The Hartree–Fock weight in HNP⁺, from energy moments

HNP⁺ is linear, in the order H–N–P along z. It has N–H = 1.02 Å and N–P = 1.47 Å. Ĥ is the Coulomb Hamiltonian of 10 electrons (12 more are frozen) in 9 orbitals: 5σ² 6σ² 7σ² 2π⁴ of Hartree–Fock (RHF) in cc-pVDZ, and the 4 virtual combinations closest to the STO-3G space. Its rounded integrals define a finite-basis problem, not the continuum one. Energies are in mEh, with totals counted from E(RHF) = −395.465 Eh. The Fock levels are 5σ −1470 (64% on N), 6σ −1096 (55% on N), 7σ −832 (82% on P), 2π −754 (69% on N), 3π −134 (69% on P), 8σ 157 and 9σ 456 (36% on N). Percentages are uncertified weights of orbitals on atoms and, below, of vectors in excitations i → a of the RHF determinant (only the largest are listed).

ψ is the lowest of 1436 ¹A₁ states (in C₂v), with energy E₀. Bound w = |⟨Φ|ψ⟩|², for the RHF determinant Φ, from its Lanczos coefficients a_k (diagonal) and b_k, which encode its energy moments, and a sharp floor under the second level. Bounds are rounded outwards. Widths are taken from the printed bounds; other table entries, intermediate steps and diagnostics use unrounded values.

As exceptions, (V/D)², the share of the variance and the share of the slack come from the printed numbers.

The second ¹A₁ level (92% 2π → 3π), rounded down, is β = 154. A verified Cholesky factorization of Ĥ − β plus a rank-one term proves that only ψ lies below it (this step needs the whole matrix, and is not timed below). So w is Φ's whole weight below 154. These are the heaviest excitations in ψ, each with the norm V and mean energy D of its part of ĤΦ, and the first-order weight (V/D)² (all uncertified):
excitation | coupling V | energy D | (V/D)² | weight in ψ
2π² → 3π² | 255 | 1067 | 0.057 | 0.051
5σ 2π → 3π 8σ | 164 | 1891 | 0.0075 | 0.0060
7σ² → 3π² | 77 | 804 | 0.0092 | 0.0054
6σ 2π → 3π 9σ | 154 | 1798 | 0.0073 | 0.0041
7σ 2π → 3π 8σ | 107 | 1260 | 0.0072 | 0.0039

Their V² make up 61% of the variance, b₁² = 465.34². With a₁ = 0, Cantelli's inequality gives w ≥ 154²/(154² + 465.34²) ≈ 0.098. Next, a₂ = 1962.65, so the Ritz values are 981.325 ∓ √(981.325² + 465.34²) = −104.74 and 2067.39. As E₀ is below the first, averaging (Ĥ − 2067.39)² in Φ gives w ≤ (465.34² + 2067.39²)/2172.13² ≈ 0.952 (Gauss). For the other side, the pivots of the Lanczos matrix minus β start from d₁ = −154, with d₂ = 1962.65 − 154 + 465.34²/154 = 3214.8. Closing the chain with a* = β + b₂²/d₂ = 154 + 1030.44²/3214.8 = 484.3 makes β an eigenvalue, with the levels −266.1, 154 and 2559 (Gauss–Radau) and the lowest eigenvector (1, −0.5718, 0.7853). No spectrum with these moments has less weight below β (Chebyshev–Markov–Stieltjes), so w ≥ 1/(1 + 0.5718² + 0.7853²) ≈ 0.514.

Repeating this for 10 steps (23 ms to find a_k and b_k), the lowest levels also enclose E₀ (Lehmann, Ritz). The last column uses the uncertified w = 0.90394:
k | a_k | b_k | d_k | a* | E₀ ≥ | E₀ ≤ | w ≥ | w ≤ | width/(1 − w)
1 | 0 | 465 | −154 | −1252 | −1406.1 | 0 | 0.098 | 1 | 9.4
2 | 1963 | 1030 | 3215 | 484 | −266.1 | −104.7 | 0.514 | 0.952 | 4.6
3 | 3262 | 1772 | 2778 | 1284 | −167.6 | −122.2 | 0.744 | 0.930 | 1.9
4 | 4124 | 2135 | 2840 | 1759 | −144.9 | −128.1 | 0.833 | 0.919 | 0.90
5 | 4829 | 2215 | 3070 | 1752 | −136.9 | −130.4 | 0.873 | 0.912 | 0.41
6 | 4806 | 2196 | 3054 | 1733 | −133.8 | −131.3 | 0.891 | 0.909 | 0.19
7 | 4167 | 1956 | 2435 | 1726 | −132.77 | −131.78 | 0.8986 | 0.9063 | 0.080
8 | 3899 | 1762 | 2174 | 1582 | −132.38 | −131.98 | 0.9016 | 0.9052 | 0.037
9 | 3220 | 1482 | 1638 | 1495 | −132.25 | −132.08 | 0.9028 | 0.9045 | 0.018
10 | 3498 | 1594 | 2003 | 1422 | −132.189 | −132.126 | 0.90340 | 0.90411 | 0.0074

At k = 3, 86% of the slack is in the lower bound, whose spectrum puts 0.21 at 154. The true second level has no weight, and the heaviest excited levels have 0.011 at 325 (58% 2π → 3π), 0.013 at 732 (44% 2π² → 3π²) and 0.0085 at 772 (20% 7σ 2π → 3π 8σ), uncertified. Lowering β to 11 or −75 would leave w ≥ 0.462 or 0.086. Knowing E₀ = −132.14 would give Eckart's w ≥ 154/286.14 ≈ 0.538, and Gordon's w ≤ 1/(1 + (132.14/465.34)²) ≈ 0.926, and then [0.839, 0.913] at k = 2, [0.882, 0.908] at k = 3 and [0.8958, 0.9056] at k = 4.

Varying N–H, with new orbitals each time:
N–H | b₁ | a₂ | b₂ | β | w ≥ (Cantelli) | w at k = 2 | w later | heaviest excitation
0.90 Å | 463 | 2024 | 1059 | 156 | 0.101 | [0.516, 0.955] | [0.9040, 0.9079] at k = 8 | 5.1% 2π² → 3π²
1.02 Å | 465 | 1963 | 1030 | 154 | 0.098 | [0.514, 0.952] | [0.9016, 0.9052] at k = 8 | 5.1% 2π² → 3π²
1.20 Å | 467 | 1889 | 1015 | 150 | 0.093 | [0.501, 0.949] | [0.8963, 0.8996] at k = 8 | 5.1% 2π² → 3π²
1.40 Å | 468 | 1833 | 1013 | 145 | 0.087 | [0.484, 0.946] | [0.8876, 0.8914] at k = 8 | 5.1% 2π² → 3π²
1.60 Å | 466 | 1798 | 1012 | 141 | 0.083 | [0.472, 0.944] | [0.8774, 0.8799] at k = 9 | 5.1% 2π² → 3π²